Bounds from closed walks for the attractive Hubbard model on a chain with four-rings, hexagons and five sites per cell at n = 1

Spin-½ electrons move on an infinite one-dimensional lattice with sites A, B, C, D and E in each cell. Each cell's bonds, with the far end's cell offset in brackets, are of four types:
  α: A–D, A–E, with t = 1
  β: B–D, B–E, C–D, C–E, with t = 1
  γ: A–A(1), with t = 1
  δ: C–B(1), with t = 2
Coordination numbers are 4 for A, and 3 for B, C, D and E.

  H = −Σ_bonds t T_ij + Σ_sites U d_i,

with T_ij = Σ_σ (c†_iσ c_jσ + h.c.), n_i = n_i↑ + n_i↓ and d_i = n_i↑ n_i↓. Here U = −2. There is n = 1 electron per site, and e is the ground-state energy per site. What do closed walks prove about e and ⟨d⟩?

Bounds are rounded outwards (lower ones down, upper ones up). Gaps come from the printed bounds, as does the percentage after “at least”, which is rounded down.

The Langer–Mattis bound. The lattice is bipartite, so averaging over particle–hole conjugation makes every ⟨n_iσ⟩ = ½. Then b_iσ = (2n_i,−σ − 1)c_iσ has {b, b†} = 1 and ⟨{c, b†}⟩ = 0, so c and b obey Pauli's principle as two orbitals would. Since d = (c†b + b†c)/4 + n_σ/2, H is quadratic in them apart from U/4 per site, and a level ε of the hopping matrix gives the block [[ε, −0.25], [−0.25, 0]] for each spin. Filling the negative levels gives
  e ≥ −0.5 − avg √(ε² + 0.25),
where avg is the mean over that matrix's spectrum. The Fermi sea in a staggered potential ±Δ, averaged over its sign, has ⟨d_i⟩ = ¼ + m_i², m_i being its staggered shift of ⟨n_i↑⟩. With |U|m² ≥ 2Δm − Δ²/|U|,
  e ≤ −0.5 + Δ²/2 − avg √(ε² + Δ²).

At wave number k the levels solve ε⁵ + (2 cos k)ε⁴ − 10ε³ − (8 cos k)ε² + (16 + 8 cos 2k)ε = 0. Let w count the walks of j steps to each site, weighted by the product of their t. Then Σw², averaged over the start, is M_2j = avg ε^2j.
  From A, by j:
    1: 1 on A(−1), D, E, A(1). Σw² = 4.
    2: 4 on A; 2 on B, C; 1 on A(−2), D(−1), E(−1), D(1), E(1), A(2). Σw² = 30.
    3: 8 on D, E; 7 on A(−1), A(1); 6 on C(−1), B(1); 2 on B(−1), C(1); 1 on A(−3), D(−2), E(−2), D(2), E(2), A(3). Σw² = 312.
    4: 30 on A; 28 on B, C; 15 on D(−1), E(−1), D(1), E(1); 10 on A(−2), A(2); 6 on C(−2), B(2); 2 on B(−2), C(2); 1 on A(−4), D(−3), E(−3), D(3), E(3), A(4). Σw² = 3654.
    5: 86 on 4 sites; 70 on A(−1), A(1); 42 on B(−1), C(1); 18 on 4 sites; 13 on A(−3), A(3); 6 on C(−3), B(3); 2 on B(−3), C(3); 1 on 6 sites. Σw² = 44632.
  From B (and likewise C), by j:
    1: 2 on C(−1); 1 on D, E. Σw² = 6.
    2: 6 on B; 2 on D(−1), E(−1), A, C. Σw² = 52.
    3: 16 on C(−1); 10 on D, E; 6 on A(−1); 4 on B(−1), B(1); 2 on A(1). Σw² = 528.
    4: 52 on B; 28 on A, C; 26 on D(−1), E(−1); 8 on C(−2); 6 on A(−2), D(1), E(1); 2 on A(2). Σw² = 5800.
    5: 156 on C(−1); 108 on D, E; 86 on A(−1); 68 on B(−1), B(1); 42 on A(1); 14 on D(−2), E(−2); 12 on C(1); 6 on A(−3); 2 on D(2), E(2), A(3). Σw² = 66656.
    6: 528 on B; 352 on C; 344 on A; 310 on D(−1), E(−1); 164 on C(−2); 122 on D(1), E(1); 120 on A(−2); 48 on A(2); 28 on B(−2), B(2); 6 on A(−4), D(−3), E(−3); 4 on C(2); 2 on D(3), E(3), A(4). Σw² = 788296.
  From D (and likewise E), by j:
    1: 1 on A, B, C. Σw² = 3.
    2: 3 on D, E; 2 on C(−1), B(1); 1 on A(−1), A(1). Σw² = 28.
    3: 10 on B, C; 8 on A; 3 on D(−1), E(−1), D(1), E(1); 1 on A(−2), A(2). Σw² = 302.
    4: 28 on D, E; 26 on C(−1), B(1); 15 on A(−1), A(1); 6 on B(−1), C(1); 1 on A(−3), D(−2), E(−2), D(2), E(2), A(3). Σw² = 3448.
    5: 108 on B, C; 86 on A; 47 on D(−1), E(−1), D(1), E(1); 18 on A(−2), A(2); 14 on C(−2), B(2); 2 on B(−2), C(2); 1 on A(−4), D(−3), E(−3), D(3), E(3), A(4). Σw² = 40614.
Carried on to j = 6, this gives M_2 = (4 + 2 × 6 + 2 × 3)/5 = 4.4, M_4 = (30 + 2 × 52 + 2 × 28)/5 = 38, M_6 = (312 + 2 × 528 + 2 × 302)/5 = 394.4, M_8 = (3654 + 2 × 5800 + 2 × 3448)/5 = 4430, M_10 = 51834.4 and M_12 = 621653.6.

In x = ε², the square root has negative even derivatives and positive odd ones. So Gauss's quadrature overestimates its mean, and Radau's, with an extra node at x = 0, underestimates it.
  One Gauss node, at M_2: e ≥ −0.5 − √(4.4 + 0.25) ≥ −2.6564.
  One Radau node, at M_4/M_2 = 95/11 with weight M_2²/M_4 = 242/475, and Δ = 0.6: −0.5 + 0.18 − (233/475) × 0.6 − (242/475)√(95/11 + 0.36) gives e ≤ −2.1424.
More nodes are zeros of the orthogonal polynomials P_(j+1) = εP_j − a_j P_(j−1), with a_j = 4.4, 233/55, 9105/2563, 462825/141431, 542657/180279, ≈4.0235. Numbers marked ≈ are rounded from exact fractions, which the later steps use. An equation with ≈ has rounded coefficients, and the nodes solve the exact one. Each sum is of weight × square root, and its bound is certified from unrounded values.
  Gauss, to M_6: 233x² − 2840x + 3642 = 0 at 1.456419 and 10.732422; 0.682667 × 1.306300 + 0.317333 × 3.313974 ≈ 1.943401, so e ≥ −2.4435.
  Radau, to M_8, Δ = 0.45: 607x² − 9385x + 26643 = 0 at 3.74694 and 11.71435; 0.31584 × 0.45000 + 0.45366 × 1.98732 + 0.23050 × 3.45208 ≈ 1.83940, so e ≤ −2.2381.
  Gauss, to M_10: 297x³ − 5486x² + 23933x − 13974 = 0 at 0.68848, 5.61752 and 12.16538; 0.49663 × 0.96875 + 0.31546 × 2.42230 + 0.18791 × 3.52355 ≈ 1.90736, so e ≥ −2.4074.
  Radau, to M_12, Δ = 0.39: x³ − 22.495x² + 142.79x − 223.65 ≈ 0 at 2.33782, 7.64756 and 12.50946; 0.24940 × 0.39000 + 0.39099 × 1.57795 + 0.20828 × 2.79279 + 0.15133 × 3.55831 ≈ 1.83439, so e ≤ −2.2583.
Walks of 16 steps give −2.3945 ≤ e ≤ −2.2642, and of 24 steps give −2.3868 ≤ e ≤ −2.2664, and of 32 steps give −2.3856 ≤ e ≤ −2.2666, in <0.1 s. By Radau's rule the lower formula is at most −2.3853.

Anderson's bound instead spreads one cell of H − μN over equivalent terms of an operator h on the sites A0 C0 D0 E0 A1 B1, numbered from 1, and takes its lowest level over all particle numbers. Sites are named by position, so B1 is site B of cell 1. The best weights, at μ = −1, round to
  h = −2(T_13 + T_14)/2 − 4(T_23 + T_24)/2 − T_15 − 2 T_26 − 2.22 d_1 + 0.22 d_5 − 4.51 d_2 + 0.51 d_6 − 4(d_3 + d_4)/2 + 1.11 n_1 − 0.11 n_5 + 2.26 n_2 − 0.26 n_6 + 2(n_3 + n_4)/2.
With 0, 1, 2, … electrons the lowest levels are about 0.00, −2.44, −5.77, −6.66, −7.831, −7.789, −7.833, −7.789, −7.835, −6.67, −5.78, −2.44, 0.00. The proved minimum gives e ≥ [−7.8354 − 1 × 5]/5 ≥ −2.5671. A separate certificate, not shown, has less rounded coefficients, and its own minimum over all particle numbers gives −2.5667.
Below, U varies, and the best bounds' gap is relative to U/2 minus the upper bound.
U | Langer–Mattis | cluster | upper bound | gap
−0.5 | −1.8882 | −2.1007 | −1.8613 | 1.7%
−1 | −2.0459 | −2.2503 | −1.9936 | 3.5%
−2 | −2.3856 | −2.5667 | −2.2666 | 9.4%
−4 | −3.1337 | −3.2531 | −2.8937 | 27%
−8 | −4.8089 | −4.8235 | −4.5170 | 56%
The cluster is better in no row. At large |U| the two formulas tend to U/2 − 8.8/|U| and U/2 − 4.4/|U|.

At U = −2, a matrix-product state of bond dimension 100 improves the upper bound to −2.3262, so at least 50% of the gap between the two 32-step bounds lies on the upper side. Thus −2.3856 ≤ e ≤ −2.3262. The lower bound comes from walks of 32 steps, by a separate certificate that is not shown. Since e is concave in U with slope ⟨d⟩, the chord to U = −0.5 gives ⟨d⟩ ≥ (−1.8882 + 2.3262)/1.5 ≥ 0.292, and that to U = −4 gives ⟨d⟩ ≤ (−2.3262 + 3.1337)/2 ≤ 0.404. Uncertified, the lower formula's slope is 0.353, and the best trial state has 0.321.